Zero-point energy of HZnBr with the exact kinetic energy

In HZnBr, let ρ₁ and ρ₂ be the vectors from the central Zn to H and Br, in units of 1.519 and 2.257 Å, and θ the angle between them. Put uᵢ = 1/|ρᵢ|, zᵢ = 1 − uᵢ and d = cos θ + 1. With the commonest isotopes and the centre of mass removed, in cm⁻¹,

H = −7.249∇₁² − 0.04193∇₂² − (0.3381∇₁ + 0.2275∇₂)² + V₁ + V₂ + (7.249u₁² + 0.04193u₂²)(1670d + 310d²) + W,
V₁ = 132000z₁² − 13000z₁³ + 10000z₁⁶,
V₂ = 254000z₂² − 318000z₂³ + 10000000z₂⁶,
W = −2700z₁z₂.

The potential was fitted to B3LYP/def2-TZVPP gradients near equilibrium, except for the sixth powers, which were added to keep each Vᵢ above most of its quadratic term. The rounded numbers define H. Bound the lowest of its levels E₀ ≤ E₁ ≤ … with zero angular momentum. All claims are about this model, not about experiment.

Bounds, including any figure marked "at least", are rounded outwards (lower ones down, upper ones up), and the coefficients of inequalities in the safe direction. Gaps and percentages come from the printed bounds.

Three steps lead to a solvable operator below H. The term with the sum of gradients is the central Zn atom's kinetic energy, which is nonnegative and is dropped. By Sturm's theorem V₁ ≥ 125000z₁² and V₂ ≥ 206000z₂². And completing squares, −2700z₁z₂ ≥ −329z₁² − 5540z₂².

At zero angular momentum ψ depends only on the lengths ρᵢ and on c = cos θ, and on ρ₁ρ₂ψ each −∇ᵢ² acts as −∂²/∂ρᵢ² + uᵢ²L², with L² = −∂_c(1 − c²)∂_c. What is left therefore separates, since both bonds see the same angular operator L² + 1670d + 310d². Its lowest levels λ are at least 57.47 and 173.14, as found in Legendre polynomials with the potential among high degrees replaced by its minimum.

Each bond is then a Kratzer problem k(−∂²/∂ρ² + λu²) + Dz², with levels D(1 − g/n²) for g = D/k and n = v + ½ + √(g + λ + ¼), v = 0, 1, …. For Zn–H, k = 7.249 and D = 125000 − 329 = 124671, so g ≈ 17198.4 and the lowest has n − √g ≈ 0.719882 and an energy of at least 1357.52. For Zn–Br, k = 0.04193 and D = 206000 − 5540 = 200460, so g ≈ 4780830 and the lowest has n − √g ≈ 0.513199 and an energy of at least 94.06. Adding the two bonds' energies at the same λ, for quanta (v₁, v₂, angular), gives E₀ ≥ 1451.58 from (0, 0, 0), E₁ ≥ 1634.69 from (0, 1, 0), E₂ ≥ 1817.54 from (0, 2, 0) and E₃ ≥ 2000.15 from (0, 3, 0) (100 ms).

That bound on E₀ is 105.3 under the best upper bound below, or 6.8% of E₀. In the best trial state below (uncertified), the central atom's kinetic energy accounts for 58.0 of it, the lowered stretching curves for 39.8 and the cross terms for 3.0; the other 4.5 is gained by relaxing the state.

Now take ρ₁^134.5 exp(−134ρ₁) ρ₂^1648 exp(−1647ρ₂) (1 − cos θ)^56 times a polynomial in ρ₁, ρ₂ and cos θ. All integrals are rational multiples of its norm (3.3 s). The Ritz energy ε is an upper bound, and with E₁ ≥ 1634.69 and the variance σ², Temple's lower bound is ε − σ²/(1634.69 − ε), provided that the denominator is positive.

degree | functions | ε | σ² | Temple's bound | gap/E₀
0 | 1 | 1557.5 | 1225 | 1541.5 | 1.0%
2 | 10 | 1556.95 | 59.88 | 1556.17 | 0.050%
4 | 35 | 1556.9196 | 0.4199 | 1556.9141 | 0.00035%
6 | 84 | 1556.91950 | 0.0009993 | 1556.91947 | 1.9×10⁻⁶%

So 1556.91947 ≤ E₀ ≤ 1556.91950 for HZnBr. The harmonic frequencies of this H are 1972.2, 430.5, 430.5 and 307.1, and half their sum, 1570.15, is too high by at least 13. The best state has ⟨z₁⟩ = 0.0112, ⟨z₂⟩ = 0.00126 and ⟨d⟩ = 0.018, uncertified.

Gaps and ratios use the printed bounds unless stated. Intermediate decimals and uncertified values are each rounded from full precision, but the half sum and the gain from relaxing use the printed ones. The final lower bound is the row of degree 6.